Two-sided Dirac bounds for a quark with scalar confinement

In the continuum in three dimensions (ħ = c = 1, unit mass), the radial Dirac equations are G′ + κG/r = (1 + S + E − V)F and F′ − κF/r = (1 + S − E + V)G, with V = −0.7/r and S = 0.05r. The less singular solution is taken at r = 0. Bound the lowest level above −1 for κ = −1, κ = −2 and κ = 1. Errors are relative to E.

Bounds are rounded outwards (lower ones down, upper ones up). Errors come from the printed numbers.

Eliminating F shows that Q = ∫[(G′ + κG/r)²/(1 + S + E − V) + (1 + S − E + V)G²] dr vanishes on an eigenfunction. Its denominator is positive for E > −1, as V ≤ S. Completing the square with any guess y(r) for −F/G gives Q ≥ ∫(1 + y²)(L − E)G² dr, where L = V + ((1 + S)(1 − y²) + y′ − 2κy/r)/(1 + y²). So E ≥ inf L. Since Q falls as E rises, any G with Q < 0 at a trial energy puts a level below it (Talman's minimax). Averages are taken in G². From a simple start, and with coefficients from convex optimization, each step adds the term that does best and can be rounded and proved in interval arithmetic, with near ties going to the shorter formula. A few of the others, picked by rank, are compared with it, using unrounded and uncertified optima. The tables give L at a few radii, the lower bound's error, and the time to round and prove it. Errors are measured from the middle of a validated node count's interval.

Take κ = −1.
1. With y = 0.43, L = V + (0.8151(1 + S) + 0.86/r)/1.1849 ≥ 0.747, tightest at r ≈ 0.87.
2. Adding r/√(25 + r²) removes 97% of the error. That gain would be 95% as large with e^(−0.2r) and 35% with r/(0.5 + r). With y = 0.4087 + 0.1212r/√(25 + r²), y′ + 2y/r = 0.8174/r + 0.1212(75 + 2r²)/(25 + r²)^(3/2) and L ≥ 0.76676, tightest at r ≈ 0.37 and 1.9.
3. Adding r/(25 + r²) removes 34% of the error. That gain would be 42% as large with r e^(−2r) and 2.9% with e^(−2r). With y = 9/22 + 0.16r/√(25 + r²) − 0.202r/(25 + r²), y′ + 2y/r = 9/(11r) + 0.16(75 + 2r²)/(25 + r²)^(3/2) − 0.202(75 + r²)/(25 + r²)² and L ≥ 0.76694, tightest at r ≈ 0.56 and 2.3.
4. Adding e^(−0.2r) removes 86% of the error. That gain would be 98% as large with r/(4 + r²) and 53% with r/√(0.25 + r²). With y = 0.48 + 0.126r/√(25 + r²) − 0.3477r/(25 + r²) − 0.07163e^(−0.2r), y′ + 2y/r = 0.96/r + 0.126(75 + 2r²)/(25 + r²)^(3/2) − 0.3477(75 + r²)/(25 + r²)² + 0.014326(r − 10)e^(−0.2r)/r and L ≥ 0.767243, tightest at r ≈ 0.92 and 2.6.
A node count gives 0.7672911 < E < 0.7672912.
step | L(0.2) | L(0.58) | L(1.3) | L(2.3) | L(4) | error | time
1 | 0.824 | 0.752 | 0.752 | 0.778 | 0.832 | 2.6% | 10 ms
2 | 0.76713 | 0.76689 | 0.76696 | 0.76695 | 0.77438 | 0.069% | 0.1 s
3 | 0.76846 | 0.76694 | 0.76717 | 0.76698 | 0.77017 | 0.046% | 0.2 s
4 | 0.767373 | 0.767264 | 0.767256 | 0.767252 | 0.767886 | 0.0063% | 0.4 s
G = r e^(−1.1r) has ⟨V + S⟩ = −193/275 ≈ −0.70182 and ⟨1.1²/(1.779 + S − V)⟩ ≈ 0.48002, whose sum is below −0.221, so E ≤ 0.779 (1.5%). G = r^0.76 e^(−0.883r) has ⟨V + S⟩ ≈ −0.7419418 and ⟨(0.24/r + 0.883)²/(1.76793 + S − V)⟩ ≈ 0.5098651, whose sum is below −0.23207, so E ≤ 0.76793 (0.083%). The Schrödinger equation gives about 0.8519, rest mass included, which these bounds exclude even without the node count.

Take κ = −2.
1. With y = 0.28, L = V + (0.9216(1 + S) + 1.12/r)/1.0784 ≥ 1.095, tightest at r ≈ 2.8.
2. Adding e^(−0.1r) removes 99% of the error. That gain would be 98% as large with r/√(100 + r²). With y = 0.5624 − 0.37948e^(−0.1r), y′ + 4y/r = 2.2496/r + 0.037948(r − 40)e^(−0.1r)/r and L ≥ 1.12155, tightest at r ≈ 2.0 and 4.6.
3. Adding r/(4 + r²) removes 54% of the error. That gain would be 83% as large with r e^(−2r). With y = 0.5629 − 0.382e^(−0.1r) + 0.00549r/(4 + r²), y′ + 4y/r = 2.2516/r + 0.0382(r − 40)e^(−0.1r)/r + 0.00549(20 + 3r²)/(4 + r²)² and L ≥ 1.121624, tightest at r ≈ 1.9 and 4.4.
A node count gives 1.1216879 < E < 1.1216880.
step | L(0.9) | L(2) | L(3.2) | L(4.7) | L(7) | error | time
1 | 1.269 | 1.109 | 1.097 | 1.127 | 1.202 | 2.4% | 20 ms
2 | 1.12313 | 1.12156 | 1.12163 | 1.12156 | 1.12275 | 0.012% | 0.1 s
3 | 1.121719 | 1.121627 | 1.121661 | 1.121631 | 1.12282 | 0.0057% | 0.2 s
G = r² e^(−0.75r) has ⟨V + S⟩ = −23/240 ≈ −0.095833 and ⟨0.75²/(2.1248 + S − V)⟩ ≈ 0.220552, whose sum is below 0.1248, so E ≤ 1.1248 (0.28%). G = r² e^(−0.834√(r² + 2.25)) has ⟨V + S⟩ ≈ −0.089942 and ⟨(0.834r/√(2.25 + r²))²/(2.1228 + S − V)⟩ ≈ 0.212735, whose sum is below 0.1228, so E ≤ 1.1228 (0.099%).

Take κ = 1.
1. With y = −0.43, L = V + (0.8151(1 + S) + 0.86/r)/1.1849 ≥ 0.74, tightest at r ≈ 0.87.
2. Adding 1/(1 + r) removes 96% of the error. That gain would be 95% as large with r/(0.5 + r). With y = 0.48 − 2.14/(1 + r), y′ − 2y/r = −0.96/r + 2.14(2 + 3r)/(r(1 + r)²) and L ≥ 1.077, tightest at r ≈ 1.1 and 3.8.
3. Adding r/√(0.25 + r²) removes 75% of the error. That gain would be 91% as large with r/(1 + r²). With y = −0.15 − 2.08/(1 + r) + 0.608r/√(0.25 + r²), y′ − 2y/r = 0.3/r + 2.08(2 + 3r)/(r(1 + r)²) − 1.216(1 + 8r²)/(1 + 4r²)^(3/2) and L ≥ 1.0865, tightest at r ≈ 1.1 and 3.2.
A node count gives 1.08969 < E < 1.08970.
step | L(0.4) | L(1.4) | L(2.6) | L(4.1) | L(6) | error | time
1 | 0.77 | 0.75 | 0.79 | 0.84 | 0.90 | 32% | 10 ms
2 | 1.219 | 1.080 | 1.081 | 1.078 | 1.093 | 1.2% | 90 ms
3 | 1.0944 | 1.0877 | 1.0875 | 1.0890 | 1.1099 | 0.29% | 0.2 s
G = r² e^(−0.86r) has ⟨V + S⟩ = −6693/43000 ≈ −0.155651 and ⟨(3/r − 0.86)²/(2.0953 + S − V)⟩ ≈ 0.250932, whose sum is below 0.0953, so E ≤ 1.0953 (0.51%). G = r^1.65 e^(−0.744r) has ⟨V + S⟩ ≈ −0.171147 and ⟨(2.65/r − 0.744)²/(2.0934 + S − V)⟩ ≈ 0.264500, whose sum is below 0.0934, so E ≤ 1.0934 (0.34%).

Without the node counts, the best bounds above put E(−2) − E(−1) between 0.3536 and 0.3556, and E(1) − E(−2) between −0.0363 and −0.0282, which fixes the sign of this spin–orbit splitting.